Three spinless fermions in a row of four wells, in one dimension

Three spinless fermions (ħ = m = 1) move in the continuum on the whole line, in the potential v(x) = −6 exp(−(x + 4.5)²/0.5625) − 6 exp(−(x + 1.5)²/0.5625) − 7 exp(−(x − 1.5)²/0.5625) − 6.5 exp(−(x − 4.5)²/0.5625). They have the Gaussian repulsion w(r) = exp(−r²). E is the lowest level, and E′ the second level.

Bounds, including those on v and orbital energies, are rounded outwards (lower ones down, upper ones up). Tabulated gaps come from the printed numbers.

Cutting the line at ±8 with Neumann conditions can only lower E, and v ≥ −0.001 outside. With one, two or three particles out there, their repulsion dropped and the rest bounded as below, the energy is at least −9.271 − 0.001 = −9.272, −4.842 − 2 × 0.001 = −4.844 or −3 × 0.001 = −0.003. So a lower bound for |x| < 8 holds on the whole line, up to −9.272.

Inside the cuts, orbitals 1 to 5 have energies of at least −4.84164, −4.43195, −4.03436, −4.01849, −1.41254. Dropping w gives E ≥ −4.84164 − 4.43195 − 4.03436 = −13.30795.

A preliminary trial state gives E ≤ −13.3. Bazley's inequality w ≥ P[P(w + c)⁻¹P]⁻¹P − c holds for any projection P and shift c > 0. If P keeps the orbital products with energy under the cutoff −13.3 + 3c, all others stay at or above −13.3, and a finite matrix gives the bound. Projected singly, the pairs in the orbitals (1,2,3), even or odd under exchange, would trade means for harmonic means:
pair | number | ⟨w⟩ | 1/⟨1/(w + 0.1)⟩ − 0.1
(1,2) odd | 1 | 0.003 − 0.0003 ≈ 0.003 | 0.002
(1,3) odd | 1 | 0.0016 − 0.0001 ≈ 0.0015 | 0.0010
(2,3) odd | 1 | 1×10⁻⁶ − 9×10⁻⁸ ≈ 9×10⁻⁷ | 6×10⁻⁷
First order is about −13.30795 + 0.003 + 0.0015 + (9×10⁻⁷) ≈ −13.303. The cutoff −13 keeps two states and gives −13.305. The best trial state's main configurations in the first eight orbitals have these uncertified weights.
orbitals | energy | in that matrix's lowest state | in the best trial state
(1,2,3) | −4.84164 − 4.43195 − 4.03436 = −13.30795 | 0.9957 | 0.9911
(1,2,4) | −4.84164 − 4.43195 − 4.01849 = −13.29208 | 0.0043 | 0.0089
all others | – | under 0.0005 | under 0.0005

Rayleigh–Ritz with walls at ±8 gives upper bounds, and gaps are relative to w's effect, 0.00426.
c | cutoff | Neumann states | lower | upper | gap | time
0.1 | −13 | 2 | −13.3050 | −13.3036 | 33% | 20 ms
1 | −10.3 | 6 | −13.30393 | −13.30363 | 7.0% | 20 ms
2 | −7.3 | 61 | −13.303762 | −13.303672 | 2.1% | 30 ms
3 | −4.3 | 189 | −13.303710 | −13.303689 | 0.49% | 50 ms
5 | 1.7 | 754 | −13.3036976 | −13.3036950 | 0.061% | 0.23 s
So −13.3036976 ≤ E ≤ −13.3036950. Even without w, the enclosures of the orbital energies would leave a gap of 1.9×10⁻⁶. Removing particles in turn leaves two particles in [−9.27074, −9.27072], costing 4.0329550 to 4.0329776, then one particle in [−4.84164, −4.84163], costing 4.42908 to 4.42911.

The same method encloses the other states.
state | bound without w (inside the cuts) | main orbitals and weight | lower | upper | minus E
second level | −13.29208 | (1,2,4), 99% | −13.2875787 | −13.2875761 | [0.0161163, 0.0161215]
third level | −12.89449 | (1,3,4), over 99% | −12.8880916 | −12.8880889 | [0.4156034, 0.4156087]

Other repulsions give:
w | E | E′ − E
0.1 exp(−r²) | [−13.30750, −13.30748] | [0.01585, 0.01588]
0.25 exp(−r²) | [−13.30684, −13.30683] | [0.01587, 0.01589]
0.5 exp(−r²) | [−13.30577, −13.30575] | [0.01590, 0.01594]
1.5 exp(−r²) | [−13.30176, −13.30171] | [0.01639, 0.01650]